Seven quantum particles joined as a network of 12 bonds: bounds from springs

Seven distinguishable particles of mass 1 move in the one-dimensional continuum at zero total momentum. They are bonded along 15, 16, 17, 23, 24, 27, 34, 37, 46, 56, 57, 67, and H = Σpᵢ²/2mᵢ + Σ_bonds v(r), with ħ = 1. Bound the ground-state energy E for v = ln r and v = r^(3/2).

Bounds are rounded outwards (lower ones down, upper ones up), and the constants in their formulas in the safe direction; error margins can move even an exact value by one in its last digit. Percentages come from the printed numbers.

If the kinetic energy is at least Σap², with each p conjugate to its bond, then E is at least the sum of the lowest levels e(a) of ap² + v. The naive split divides each particle's 1/2m equally among its bonds. Any springs kr²/2 on the bonds give a split that wastes nothing: if their ground state has ⟨r²⟩ = (1/2)D on a bond, then a = kD²/2 and p = Σₗ⟨rₗ·r⟩pₗ/⟨r²⟩ (optimized Hall–Post). In the tables D, a and e are rounded down in turn, and sums count each bond of a row. For k = 1 the normal modes' z = ω² solve (z − 4)²(z − 5)(z³ − 11z² + 34z − 28) = 0, and are 1.32, 3.36, 4, 4, 5, 6.32, so Σω = ΣD ≈ 11.73.
bonds | naive a | D | a
15 | 1/6 + 1/6 = 1/3 | 0.999999 | 0.499999
16, 56 | 1/6 + 1/8 = 7/24 | 0.963481 | 0.464147
17, 57 | 1/6 + 1/10 = 4/15 | 0.944903 | 0.446420
23 | 1/6 + 1/6 = 1/3 | 0.999999 | 0.499999
24, 34 | 1/6 + 1/6 = 1/3 | 1.019166 | 0.519349
27, 37 | 1/6 + 1/10 = 4/15 | 0.977029 | 0.477292
46 | 1/6 + 1/8 = 7/24 | 1.041512 | 0.542373
67 | 1/8 + 1/10 = 9/40 | 0.880829 | 0.387929

For v = ln r, scaling gives e(a) ≥ −0.529838 + (ln a)/2. The best springs obey k ∝ 1/D, solved by iteration (0.07 s) and rounded.
bond | naive e | e at k = 1 | tuned k | D | a | e
15 | −1.0792 | −0.87642 | 0.86 | 1.06298 | 0.48586 | −0.89076
16 (×2) | −1.1460 | −0.91362 | 0.9 | 1.01480 | 0.46341 | −0.91441
17 (×2) | −1.1908 | −0.93309 | 0.92 | 0.99004 | 0.45088 | −0.92812
23 | −1.0792 | −0.87642 | 0.84 | 1.09108 | 0.49999 | −0.87643
24 (×2) | −1.0792 | −0.85743 | 0.81 | 1.12407 | 0.51173 | −0.86482
27 (×2) | −1.1908 | −0.89966 | 0.87 | 1.05073 | 0.48025 | −0.89657
46 | −1.1460 | −0.83574 | 0.8 | 1.14189 | 0.52156 | −0.85531
67 | −1.2757 | −1.00331 | 1 | 0.91420 | 0.41788 | −0.96612
Summing over bonds gives E ≥ −13.7937 (naive), −10.79949 (k = 1) and −10.79646 (tuned k). Parabolas α + 4.8 kr²/2 that touch v lie above it, so envelope theory gives Σα + (1/2)Σω ≤ −14.5988 + 5.4781 × √4.8, and E ≤ −2.5968. A Gaussian with variances sD has ⟨H⟩ ≤ 1.3696/s + 6 ln s − 7.3554, so E ≤ −10.2188 at s = 0.228. Write it as exp(−ρ²/4s). Any function of this hyperradius ρ sees at most −0.91307∇² + 12 ln ρ − 17.050 in 6 dimensions, the operator that reproduces those terms, so E ≤ −10.3726.
Thus −10.79646 ≤ E ≤ −10.3726. Relative to ⟨T⟩ = 6, the three splits fall short by 57%, 7.1% and 7.1%, and the envelope misses by 130%. Tuning the springs closes under 1% of the gap left at k = 1.

For v = r^(3/2), scaling gives e(a) ≥ 1.00118 a^(3/7). The best springs obey k ∝ 1/D^(1/4), solved by iteration (0.06 s) and rounded.
bond | naive e | e at k = 1 | tuned k | D | a | e
15 | 0.6252 | 0.743873 | 0.97 | 1.012739 | 0.497435 | 0.742236
16 (×2) | 0.5904 | 0.720526 | 0.98 | 0.973539 | 0.464411 | 0.720702
17 (×2) | 0.5681 | 0.708601 | 0.98 | 0.954750 | 0.446658 | 0.708763
23 | 0.6252 | 0.743873 | 0.97 | 1.016657 | 0.501291 | 0.744696
24 (×2) | 0.6252 | 0.756077 | 0.96 | 1.038569 | 0.517740 | 0.755072
27 (×2) | 0.5681 | 0.729202 | 0.97 | 0.991819 | 0.477096 | 0.729074
46 | 0.5904 | 0.770264 | 0.96 | 1.059741 | 0.539064 | 0.768247
67 | 0.5282 | 0.667210 | 1 | 0.887729 | 0.394031 | 0.671688
Summing over bonds gives E ≥ 7.0726 (naive), 8.754032 (k = 1) and 8.754089 (tuned k). Parabolas α + 2 kr²/2 that touch v lie above it, so envelope theory gives Σα + (1/2)Σω ≤ 1.3736 + 5.7857 × √2, and E ≤ 9.5559. A Gaussian with variances sD has ⟨H⟩ ≤ 1.44641/s + 10.2502 s^(3/4), so E ≤ 8.7668 at s = 0.385. Functions of its hyperradius see at most −0.964274∇² + 2.75597 ρ^(3/2) in 6 dimensions, so E ≤ 8.7626.
Thus 8.754089 ≤ E ≤ 8.7626. Relative to the best upper bound, the three splits fall short by 19%, 0.098% and 0.097%, and the envelope misses by 9.1%. Tuning the springs closes under 1% of the gap left at k = 1.